Freezing one spin at a time: a lower bound for a ring of 7 sites with bonds to first and second neighbours in the Hubbard model

The seven sites have one orbital each, and the 14 bonds are 1–2–…–7, 1–3, 1–6, 1–7, 2–4, 2–7, 3–5, 4–6 and 5–7. The Hamiltonian is H = −t Σ hᵢⱼ + U Σ nᵢ↑nᵢ↓, where hᵢⱼ = Σσ (c†ᵢσ cⱼσ + h.c.) hops along a bond. Here t = 1 and U = 6, so energies are in units of t.

We bound E₀, the lowest energy of this finite lattice model with four electrons, from below using only 7×7 matrices.

Bounds are rounded outwards (lower ones down, upper ones up), unless marked “about”. Percentages come from the printed numbers.

The one-electron levels are −4, −0.802 (twice), 0.555 (twice) and 2.247 (twice), so four free electrons leave an open shell, with two in the two orbitals at −0.802. Minimizing the one-body part and the interaction separately gives about −9.60. From above, the best determinant found, which breaks spin symmetry with |n↑ − n↓| up to 0.55, gives −7.083 and a Lanczos vector of spin 1 over 441 determinants gives E₀ ≤ −7.955, a correlation energy of 0.872.

Every multiplet has a state with two electrons of each spin. Write H = H↑ + H↓, where H↑ has the up spins' one-body terms and half of the interaction. The down electrons don't move in H↑ (a Falicov–Kimball model), so its minimum is found by freezing them on two sites, raising those by 3, and filling the lowest two levels. H↓ has the same minimum. There are 21 patterns, in 3 symmetry classes, and all were bounded in interval arithmetic in <0.01 s. A bond is cut if just one of its ends holds a frozen electron.

frozen on | equivalent patterns | bonds cut | moving electrons there | energy ≥
{1, 2} | 7 | 6 | 0.11 | −4.1639
{1, 4} | 7 | 8 | 0.14 | −4.1599
{1, 3} | 7 | 6 | 0.14 | −3.9557

With {1, 2} frozen, the filled levels are −3.483 and −0.681, and the next is 0.212. No pattern cuts fewer than its six bonds. Before rounding, the filled levels add up to the table's first energy, so E₀ ≥ 2×(−4.1639) = −8.3278. That closes 77% of the distance from −9.60 to the upper bound and leaves 43% of the correlation energy. A term Σ wᵢ(nᵢ↑ − nᵢ↓) can be moved from one half to the other, but all sites are equivalent and the bound is concave in w, so that gains nothing. For other U and electron numbers N the same steps give:

U | N | a lowest pattern at w = 0 | bonds cut | E₀ ≥ | E₀ ≤ (determinant)
−4 | 4 | {1, 4} | 8 | −14.147 | −12.747
0.5 | 4 | {1, 4} | 8 | −9.453 | −9.389
2 | 4 | {1, 4} | 8 | −9.057 | −8.746
4 | 4 | {1, 4} | 8 | −8.640 | −7.889
8 | 4 | {1, 2} | 6 | −8.137 | −6.483
16 | 4 | {1, 2} | 6 | −7.731 | −5.193
6 | 2 | {1} | 4 | −7.476 | −7.142
6 | 6 | {1, 3, 5} | 8 | −7.237 | −5.069
6 | 8 | {1, 2, 3, 4} | 6 | −0.963 | 1.376
6 | 10 | {1, 2, 3, 4, 5} | 6 | 10.647 | 11.994